Size consistency of a 2-RDM bound: the out-of-plane π electrons of the radical anion of acrylonitrile with its C3–N bond stretched to 2.05 Å, far from the π electrons of borirene with its C2–C3 bond stretched to 1.60 Å

A. C₃H₃N⁻, the radical anion of acrylonitrile (SMILES C=CC#N, with its heavy atoms numbered from the left), with its C3–N bond stretched from 1.18 to 2.05 Å. Bond lengths in Å: C1–C2 1.41; C2–C3 1.36. We keep 5 electrons in 4 atom-centred combinations of ROHF/6-31G* orbitals of the doublet, and freeze the other 24. They are 1 = p(C1), 2 = p(C2), 3 = px(C3), 4 = p(N).

B. Borirene (C₂H₃B, SMILES B1C=C1, with its heavy atoms numbered from the left), with its C2–C3 bond stretched from 1.35 to 1.60 Å. Bond lengths in Å: B–C2, B–C3 1.48. We keep 2 electrons in 3 localized RHF/cc-pVDZ orbitals, and freeze the other 18. Filled in the mean field: 5 = π(B–C2–C3). Empty: 6 = p(B) − p(C2) − p(C3), 7 = π*(C2–C3).

H = Σ h_pq E_pq + ½ Σ (pq|rs)(E_pq E_rs − δ_qr E_ps), where E_pq = a_p†a_q + b_p†b_q, and a and b annihilate up and down electrons. Our bounds are for this finite model, defined by these rounded integrals, with h_pq = h_qp, (pq|rs) = (qp|rs) = (rs|pq) and all others zero. All energies are in millihartree.
h11 = −1010, h22 = −1163, h33 = −1106, h44 = −1176, h55 = −788, h66 = −387, h77 = −536, h12 = −122, h13 = 8, h23 = −136, h24 = 6, h34 = −29, h56 = 24
(11|11) = 566, (11|22) = 310, (11|33) = 201, (11|44) = 117, (22|22) = 613, (22|33) = 335, (22|44) = 153, (33|33) = 606, (33|44) = 240, (44|44) = 645, (55|55) = 397, (55|66) = 361, (55|77) = 409, (66|66) = 432, (66|77) = 340, (77|77) = 474
(12|12) = 5, (13|13) = 1, (23|23) = 7, (34|34) = 1, (56|56) = 66, (57|57) = 112, (67|67) = 53
(11|12) = −1, (11|13) = 4, (11|14) = −1, (11|23) = −4, (11|24) = 1, (11|34) = −3, (22|12) = −3, (22|13) = 1, (22|14) = −1, (22|23) = −12, (22|24) = 4, (22|34) = −7, (33|12) = −5, (33|13) = 7, (33|14) = −1, (33|23) = −8, (33|34) = −11, (44|12) = −1, (44|13) = 2, (44|14) = −1, (44|23) = −5, (44|24) = 5, (44|34) = −2, (55|56) = −24, (66|56) = 47, (77|56) = −71
(13|23) = −1, (23|24) = −1, (57|67) = −74

A and B are so far apart that they don't interact, but we treat them as one system, so N = 7. Does the error of a lower bound add over the two, and how cheaply can we bound the energy E of the lowest doublet to within 0.2, using no density matrix that covers a whole molecule? The variational 2-RDM (two-electron reduced density matrix) lower bound, or bootstrap, is a semidefinite program. Its unknowns are the one- and two-body moments (expectation values), and it minimizes ⟨H⟩ under conditions that the true state meets. The moments that it finds, the minimizer, need not be those of any state. They can be taken real, and averaged over spin rotations, the changes of orbitals' signs that leave H unchanged and a common phase of A's orbitals. For an open shell, averaging over rotations makes the program smaller but the bound weaker. We start with the sum rules ⟨N⟩ = 7, ⟨E_pq N⟩ = 7⟨E_pq⟩ and ⟨S²⟩ = ¾, and with ⟨O†O⟩ ≥ 0 for every O that removes two electrons (the P condition), adds two (Q) or moves one (G). At each step we try further conditions, going on to larger ones, up to a limit, if none gains much. We shortlist them by their results, and from that list keep the cheapest that meets the target, or else the cheapest that gains at least nine tenths as much as the best.

For orbital 1, say, α1 = a1†a1, β1 = b1†b1, α1′ = 1 − α1, n1 = E11, m1 = 2 − n1, q1 = n1 − 1, S1 is its spin, and z1, s1 and d1 project on zero, single and double occupation. A configuration lists the number of electrons in each orbital. The upper bound comes from a trial state, here the lowest doublet eigenvector, at −4615.067. Its main configurations, with their weights rounded down, are 1112200 51.9%, 1202200 18.3%, 2012200 7.4%, 1022200 4.9%, 2102200 4.3%, 0212200 3.8%. Numbers are computed in floating point unless they are called proved. Proved bounds are rounded outwards. Unproved energies and gains can be off by 1 in their last digit, as we round them so that they add up. Working uses the printed numbers, an expectation value given without working uses the unrounded moments, and a 0 may be a small number rounded.

The best way to share the electrons is A with 5 electrons and spin ½, at −3411.324, and B with 2 electrons and spin 0, at −1203.743. On each alone, P, Q and G leave gaps of 1.571 and 0.000, which add up to 1.571. H has no terms that link A and B, so equally good minimizers can differ in the moments that do, and a difference or violation there may cost no energy.

Step 1. P, Q and G give −4624.183, which leaves a gap of 9.116. We show a few of the moments, rounded, in units of 10⁻⁴. We mostly pick ones that differ a lot from the trial state's, or that a test below depends on.
moment | meaning | trial state | minimizer
n7 | electrons in π*(C2–C3) of B | 655 | 1383
m4n7 | holes in p(N) of A times electrons in π*(C2–C3) of B | 33 | 777
m5n6 | holes in π(B–C2–C3) of B times electrons in orbital 6 | 155 | 447
m5n7 | holes in π(B–C2–C3) of B times electrons in π*(C2–C3) of B | 1310 | 1695
S1·S7 | spin correlation of p(C1) of A and π*(C2–C3) of B | 0 | 199
E21 | an electron from p(C1) of A to p(C2) of A | 5312 | 5486
E65 | an electron from π(B–C2–C3) of B to orbital 6 | −367 | −218
Against the trial state, the minimizer changes the terms of H that move no electrons by −3.04. Among the others, it saves most on moving an electron from π(B–C2–C3) of B to orbital 6 (−5.17), then an electron from p(C1) of A to p(C2) of A (−4.39), then a pair from π(B–C2–C3) of B to orbital 6 (−3.27).

From the trial state to the minimizer, A's mean number of electrons goes 5.0000 → 4.9237, its variance 0.0000 → 0.0091 and its squared spin 0.7500 → 0.6412. A's energy changes by −8.920, and B's by −0.196.

To find the numbered tests, we scan thousands of simple inequalities at the minimizer, and pick a few that it breaks, favouring short ones with a large estimated gain.

(1) X = n6 + n7 − m5, the electrons in molecule B less 2, takes integer values, so X² ≥ X.
⟨X⟩ = ⟨n6 + n7 − m5⟩ = 232 + 1383 − 852 = 763
⟨X²⟩ = ⟨m5 + n6 + n7 + 2 z5 + 2 d6 + 2 d7 − 2 m5n6 − 2 m5n7 + 2 n6n7⟩ = 852 + 232 + 1383 + 2(424) + 2(76) + 2(335) − 2(447) − 2(1695) + 2(148) = 149
⟨½X(X − 1)⟩ = ½(149) − ½(763) = −307, which is impossible. The trial state gives 0.

(2) An odd number of electrons in molecule B leaves a net spin. With Y = m5 − n6 − n7 + 1 and T = S5 − S6 − S7, Y + 2Tz is odd, so its square is at least 1, and averaging over rotations gives 3Y² + 4T² ≥ 3.
⟨Y²⟩ = ⟨1 + 3 m5 − n6 − n7 + 2 z5 + 2 d6 + 2 d7 − 2 m5n6 − 2 m5n7 + 2 n6n7⟩ = 10000 + 3(852) − 232 − 1383 + 2(424) + 2(76) + 2(335) − 2(447) − 2(1695) + 2(148) = 8623
⟨T²⟩ = ⟨¾ s5 + ¾ s6 + ¾ s7 − 2 S5·S6 − 2 S5·S7 + 2 S6·S7⟩ = ¾(3) + ¾(81) + ¾(714) − 2(0) − 2(−6) + 2(−72) = 466.5
⟨3Y² + 4T² − 3⟩ = 3(8623) + 4(466.5) − 30000 = −2265, which is impossible. The trial state gives 95.

Erdahl's T1 condition is ⟨O†O + OO†⟩ ≥ 0 for any sum O of products of three annihilators. The three-body terms cancel. T2 is like T1, but for products of a creator followed by two annihilators. T2′ extends T2 by letting each of its two squares add its own single annihilators, on any of the same orbitals, to O. Braces limit O to some orbitals. Three sets in braces give the orbitals for each of O's three factors. Doublet or quartet limits O to that spin.
A condition's cost is its number of Lagrange multipliers: one for an equation or inequality, and r(r + 1)/2 for each spin block with r rows, which makes 3724 for P, Q and G. Its least eigenvalue is that of its matrix at the current minimizer, in the moments' units, with a row for each distinct product of operators. Its gain is the rise in the bound when we add it and solve again.
We usually include T1 or T2 on one whole molecule, drawn at random. To search for good orbitals for another condition, we estimate the gains of many choices, solve with up to three of the most promising, and list the best. Other candidates may just take the orbitals of a numbered test. In all we solve with 13 conditions, and list 8.
condition | cost | least eigenvalue | gain
(1) alone | 1 | – | 5.236
(1) for every choice of orbitals | 35 | – | 5.236
T2′ on {1}†{1,2}{2,3} | 97 | −94 | 0.507
(2) for every choice of orbitals | 105 | – | 3.766
T1 on {1,2,3,4} | 220 | −189 | 7.545
quartet T2 on {1,2,3,4} | 300 | −245 | 3.599
T2 on {5,6,7} | 423 | −67 | 1.346
T2 on {1,2,3,4}†{1,2}{1,3} | 484 | −226 | 2.721
We keep T1 on {1,2,3,4}, and the gap falls to 1.571.

Step 2.
moment | meaning | trial state | minimizer
m4 | holes in p(N) of A | 505 | 745
m4m5 | holes in p(N) of A times holes in π(B–C2–C3) of B | 37 | 361
m5n7 | holes in π(B–C2–C3) of B times electrons in π*(C2–C3) of B | 1310 | 1415
S5·S7 | spin correlation of π(B–C2–C3) of B and π*(C2–C3) of B | 0 | 20
E65² | a pair from π(B–C2–C3) of B to orbital 6 | −1192 | −1428

A's mean number of electrons goes 5.0000 → 4.9784, its variance 0.0000 → 0.0018 and its squared spin 0.7500 → 0.7287. A's energy changes by −0.546, and B's by −1.025.

(3) An odd number of electrons in molecule B leaves a net spin. With Y = m5 − n6 − n7 + 1 and T = S5 + S6 − S7, Y + 2Tz is odd, so 3Y² + 4T² ≥ 3.
⟨Y²⟩ = ⟨1 + 3 m5 − n6 − n7 + 2 z5 + 2 d6 + 2 d7 − 2 m5n6 − 2 m5n7 + 2 n6n7⟩ = 10000 + 3(757) − 129 − 843 + 2(373) + 2(57) + 2(324) − 2(249) − 2(1415) + 2(57) = 9593
⟨T²⟩ = ⟨¾ s5 + ¾ s6 + ¾ s7 + 2 S5·S6 − 2 S5·S7 − 2 S6·S7⟩ = ¾(10) + ¾(16) + ¾(196) + 2(−7) − 2(20) − 2(−19) = 150.5
⟨3Y² + 4T² − 3⟩ = 3(9593) + 4(150.5) − 30000 = −619, which is impossible. The trial state gives 0.

(4) W = S5·S6 − S5·S7 vanishes unless π(B–C2–C3) of B has an unpaired electron. If only orbital 6 has one too, W ≥ −¾, and if only 7 has, W ≥ −¼. If both have, W is 0 in the quartet and ±½√3 in the doublets. So, rounding down, W ≥ −⅞ s5.
⟨⅞ s5 + S5·S6 − S5·S7⟩ = ⅞(10) + (−7) − 20 = −18.25, which is impossible. The trial state gives 1.

We solve with 16 conditions, and list 9.
condition | cost | least eigenvalue | gain
(3) alone | 1 | – | 0.632
(4) alone | 1 | – | 0.161
(1) alone | 1 | – | 1.170
T1 on {5,6,7} | 37 | −54 | 1.281
quartet T2 on {5,6,7} | 45 | −11 | 0.148
T2 on {5,6}†{7}{5,6} | 46 | −35 | 0.573
(3) for every choice of orbitals | 105 | – | 0.799
quartet T2 on {5,7}†{3,5,6,7}{4,5,6,7} | 210 | −10 | 0.146
T2′ on {5,6,7}†{5,7}{5,6,7} | 510 | −44 | 1.178
We keep (1) alone, and the gap falls to 0.401.

Step 3.
moment | meaning | trial state | minimizer
m5 | holes in π(B–C2–C3) of B | 737 | 730
q3m5 | excess electrons in px(C3) of A times holes in π(B–C2–C3) of B | −114 | −14
q3n7 | excess electrons in px(C3) of A times electrons in π*(C2–C3) of B | −101 | −19
S1·S7 | spin correlation of p(C1) of A and π*(C2–C3) of B | 0 | 20
E21 | an electron from p(C1) of A to p(C2) of A | 5312 | 5335

A's mean number of electrons goes 5.0000 → 4.9982, its variance 0.0000 → 0.0018 and its squared spin 0.7500 → 0.7455. A's energy changes by −0.44032, and B's by +0.03978.

(5) Let T = S5 + S6 + S7, the spin of molecule B, and R = S − T. They must couple to spin ½, so T·S = ½(S² + T² − R²) is 0 if T² = 0, and otherwise has these ranges: T² = ¾, −¼ to ¾; T² = 2, −½ to 1; T² = 15/4, −¾ to 5/4. So T² − T·S ≥ 0.
⟨T·R⟩ = ⟨S1·S5 + S2·S5 + S3·S5 + S4·S5 + S1·S6 + S2·S6 + S3·S6 + S4·S6 + S1·S7 + S2·S7 + S3·S7 + S4·S7⟩ = 3 + (−1) + 2 + 0 + (−5) + 0 + (−3) + (−1) + 20 + (−3) + 11 + 0 = 23
With T·S = T² + T·R, ⟨T² − T·S⟩ = ⟨−T·R⟩ = −23, which is impossible. The trial state gives 0.

(6) This tests the amplitude for moving an electron from π(B–C2–C3) of B to orbital 6 with the T1 operators u = a5a6b7, v = a5b6a7 and w = a5b5a7, writing (u,v) for ⟨u†v + vu†⟩.
(u,u) = ⟨α5α6β7 + α5′α6′β7′⟩ = ⟨½ m5 − ¼ m5n6 − ¼ m5n7 + ¼ n6n7 + ⅓ S5·S6 − ⅓ S5·S7 − ⅓ S6·S7⟩ = ½(730) − ¼(161) − ¼(1313) + ¼(14) + ⅓(−6) − ⅓(0) − ⅓(0) = −2, which is already impossible
(v,v) = ⟨α5β6α7 + α5′β6′α7′⟩ = ⟨½ m5 − ¼ m5n6 − ¼ m5n7 + ¼ n6n7 − ⅓ S5·S6 + ⅓ S5·S7 − ⅓ S6·S7⟩ = ½(730) − ¼(161) − ¼(1313) + ¼(14) − ⅓(−6) + ⅓(0) − ⅓(0) = 2
(w,w) = ⟨α5β5α7 + α5′β5′α7′⟩ = ⟨½ n7 + z5 − ½ m5n7⟩ = ½(659) + 361 − ½(1313) = 34
(u,v) = ⟨−a6†b7†b6a7⟩ = ⟨⅔ S6·S7⟩ = ⅔(0) = 0
(u,w) = ⟨−a6†b7†b5a7⟩ = ⟨−⅙ E65n7 − ⅓ E75E67⟩ = −⅙(4) − ⅓(0) ≈ −0.7
(v,w) = ⟨−b6†b5α5′ + b6†b5α7⟩ = ⟨−½ E65m5 + ⅓ E65n7 + ⅙ E75E67⟩ = −½(24) + ⅓(4) + ⅙(0) ≈ −10.7
For O = 4u + 2v + w, (O,O) = 16(−2) + 4(2) + 34 + 16(0) + 8(−0.7) + 4(−10.7) ≈ −38, which is impossible. The trial state gives 4.4.

We solve with 15 conditions, and list 10.
condition | cost | least eigenvalue | gain
(5) alone | 1 | – | 0.050
(6) with any coefficients | 6 | −2.1 | 0.035
(5) for every choice of orbitals | 35 | – | 0.050
T1 on {5,6,7} | 37 | −4.8 | 0.118
T2′ on {5,6}†{7}{5,6} | 115 | −3.2 | 0.041
T1 on {1,5,6,7} | 220 | −4.8 | 0.118
quartet T2 on {1,2,3,4} | 300 | −11 | 0.245
T2 on {5,6,7}†{5,7}{5,6,7} | 345 | −3.9 | 0.085
T2 on {5,6,7} | 423 | −4.0 | 0.087
quartet T2 on {5,6,7}†{1,5,6,7}{3,5,6,7} | 465 | −4.3 | 0.044
We keep quartet T2 on {1,2,3,4}, and the gap falls to 0.156.

We can ask that a few orbitals have a positive reduced density matrix, with only the electron numbers and spins that the other orbitals can complete. Its higher moments are new unknowns, shared with any other condition on those orbitals.
In place of our additions, the density matrices of {1,2,3,4} and {5,6,7} would treat each molecule exactly, cost 1048 and leave 0.000. Since H conserves A's number of electrons, we could also fix it with further sum rules, and take the least of the bounds for all possible numbers. For those nearest the trial state's, P, Q and G alone then give −4427.183 for 4, −4618.036 for 5 and −3925.322 for 6.

Our three additions cost 521, and meet the target. Leaving out each addition in turn would lose 1.353, 1.271 and 0.245. For comparison, P, Q and G would leave 0.290 with all of T1 at a cost of 6958, or 0.000 with all of T2′ at a cost of 74781.

For the member of the multiplet with Sz = S, which S₊ annihilates, instead of the average over rotations, P, Q and G alone would cost 10675 and leave an energy gap of 3.449.

For the conditions that we kept, the Lagrange multipliers write H as a constant plus terms with nonnegative expectation values (a sum-of-squares certificate, too long to print). Rounding them and the trial state, checking in exact arithmetic and rounding the result outwards proves −4615.223 ≤ E ≤ −4615.066.
Evaluating the certificate in the trial state shows where the remaining gap is, rounded so as to add up: 0.016 in P, 0.034 in Q, 0.014 in G, 0.074 in T1 on {1,2,3,4} and 0.018 in quartet T2 on {1,2,3,4}. The other condition has under 0.001.